Ground state of 26 particles with the Coulomb repulsion 1/r in a 3D harmonic trap

26 identical classical particles move in 3 dimensions, each with the energy U = ρ²/2 at distance ρ from the centre. Each of the 325 pairs adds v = 1/r, with r the straight-line distance. Enclose the lowest energy E₀ over all configurations.

Bounds are rounded outwards (lower ones down, upper ones up). Gaps come from the printed bounds.

The tangent in r² at r = 2.97 gives v ≥ 0.50505 − 0.019086r² (rounded outwards). As Σ_pairs r² ≤ 26 Σρ², each particle is left with U − 0.496236ρ² ≥ 0, and E₀ ≥ 164.1.

The best of 600 numerical descents (point group D4), with its particles grouped by ρ, and with distances and energies from the unrounded positions:
particles | ρ | nearest r | ΣU | Σv within
2 | 0.66 | 1.321 | 0.4361 | 0.7572
24 | 2.22 to 2.29 | 1.58 to 1.67 | 60.4011 | 99.5712
Pairs between rows add 21.3460. The total, verified and rounded up, gives E₀ ≤ 182.512.

Let K(x, x′) = Σ_m K_m(ρ, ρ′) P_m(cos γ), with Legendre polynomials of the angle γ at the centre. If each K_m is a positive semidefinite form in a few functions of ρ, then Σ_ij K, with i = j included, is a sum of squares. Subtracting it and sharing the one-body terms among the pairs gives E₀ ≥ 325 min [v − 2K(x, x′) + W(x) + W(x′)] with W = [U − K(x, x)]/25. With functions adapted to the trial configuration above, a semidefinite program picks K at sampled positions, and the minimum is then bounded rigorously on small cells, and far out by the growth of U. Its dual, the relaxed optimum, is a pair distribution that no configuration need have. The table gives its (uncertified) particle count and mean ρ in zones cut midway between the rows above. Gaps are relative to 26a|v′(a)| = 16.5, with a = 1.58 the median nearest distance.
functions for m = 0, 1, … | relaxed optimum | lower bound | gap | seconds
3 1 1 1 | 1.59 at 1.02, 24.41 at 2.03 | 175.27 | 44% | 5.7
4 2 2 1 1 1 | 0.57 at 0.24, 25.43 at 2.12 | 180.66 | 11% | 6.8
5 3 3 2 2 1 1 1 | 1.73 at 0.59, 24.27 at 2.22 | 182.219 | 1.8% | 7.6
6 4 3 3 3 2 2 1 1 1 | 2.42 at 0.77, 23.58 at 2.26 | 182.403 | 0.66% | 8.1
6 5 4 4 3 3 3 2 2 1 1 1 1 | 2.43 at 0.77, 23.57 at 2.26 | 182.429 | 0.50% | 9.3

A harmonic costs nothing on a thin shell where its own sum vanishes. On the trial's largest row, the unrounded angles give Σ_ij P_m(cos γ) = 0, 0.06, 0, 0.13, 0.02, 0.5, 0.1, 57.82, 100.87, 19.57, 0.18, 10.47 for m = 1 to 12. Of the best kernel's gap of 0.083 (with shares from unrounded values), 14% is the trial's Σ_ij K, led by m = 6 (5%) and m = 4 (5%). Passing from sampled positions to whole cells loses 16%, and the rest is pairs above the minimum.

The number n of particles with ρ < 1.4375 is 2 in the trial and 2.43 in the best kernel's relaxed optimum. Once n is fixed, pairs with two, one or no particles there can have separate minima. For n = 2 a new kernel gives 1 × 0.53577 + 48 × 0.561062 + 276 × 0.561512 ≥ 182.444. One more kernel is made for n = 0 to 1 together and one for n = 3 to 26 together (26 s in all), and each n takes the best bound from any kernel, the earlier ones included:
n | E, at least
0 | 182.732
1 | 182.556
2 | 182.444
3 | 182.447
4 | 182.490
5 to 26 | 182.537
Bounds above 182.512 rule out all but n = 2 to 4 for a ground state. In all, 182.444 ≤ E₀ ≤ 182.512, a gap of 0.41% against the tangent's 112%.